Elementary eigenfunctions of an electron and the charges 9 and −5 at E = −2

An electron in ℝ³ has H = −½Δ − 9/r_A + 5/r_B in atomic units, with A and B fixed R apart. In ξ = (r_A+r_B)/R and η = (r_B−r_A)/R, some eigenfunctions are an exponential times a polynomial. At which distances does that happen for axial angular momentum 1 and energy −2? Which levels are these, and what bounds follow at other R?

Bounds are rounded outwards (lower ones down, upper ones up). Slacks come from the printed bounds.

Put p = R and ψ = (x+iy)f(ξ)g(η), with AB along z. Then 2r_Ar_B(H + 2) acts on fg as X + Y, where
X = −(ξ²−1)∂² − 4ξ∂ + p²(ξ²−1) − 4pξ and Y = −(1−η²)∂² + 4η∂ + p²(1−η²) − 14pη,
the last coefficients being R times the charges' sum 4 and difference 14. A solution needs Xf = αf and Yg = −αg. With s = ξ − 1, X acts as follows on the powers of s that multiply e^(−ps):
1 → 0.
So it keeps polynomials of degree 0. In w = −η − 1, −Y has the same form, and keeps those of degree 5:
1 → −10p − 10pw,
w → −4 + (−6p − 4)w − 8pw²,
w² → −12w + (−2p − 10)w² − 6pw³,
w³ → −24w² + (2p − 18)w³ − 4pw⁴,
w⁴ → −40w³ + (6p − 28)w⁴ − 2pw⁵,
w⁵ → −60w⁴ + (10p − 40)w⁵.

The constant forces α = 0. The leading minors of minus the 6×6 tridiagonal matrix are
10p,
60p²,
120p³ − 360p²,
−240p⁴ − 5760p³ − 6480p²,
1440p⁵ + 8640p⁴ − 64800p³ − 181440p²,
−14400p⁶ + 1684800p⁴ − 7257600p².
The last vanishes, for p ≠ 0, exactly when p⁴ − 117p² + 504 = 0. That has 2 positive roots. The zeros of f on ξ > 1 and of g on |η| < 1 then say which level it is, by Sturm's theorem, and it is named after its united-atom limit.

p ≈ 2.116, R₀ in [2.1164, 2.1165], α = 0: f ≈ e^(−pξ) has no node and g ≈ (η+4.28)(η+2.81)(η+1.86)(η+1.26)(η−0.75)e^(pη) has one node, so this is 3dπ.
p ≈ 10.61, R₀ in [10.607, 10.608], α = 0: f ≈ e^(−pξ) has no node and g ≈ (η+1.42)(η+1.18)(η+1.05)(η−0.81)(η−0.95)e^(pη) has 2 nodes, so this is 4fπ.

By the virial theorem the product RE falls along a level as R grows. So (−2)R₀/R is a lower bound at every R < R₀, and an upper bound at every R > R₀. Here it is beside enclosures from long Laguerre and Legendre series with proved tails, the slack being its distance from their nearer end:
level | R | bound | enclosure | slack/(−E)
3dπ | 2 | E ≥ −2.117 | [−1.890, −1.889] | 12%
3dπ | 2.2 | E ≤ −1.924 | [−2.077, −2.076] | 7.3%
4fπ | 10 | E ≥ −2.122 | [−1.965, −1.964] | 8.0%
4fπ | 11 | E ≤ −1.928 | [−2.021, −2.020] | 4.6%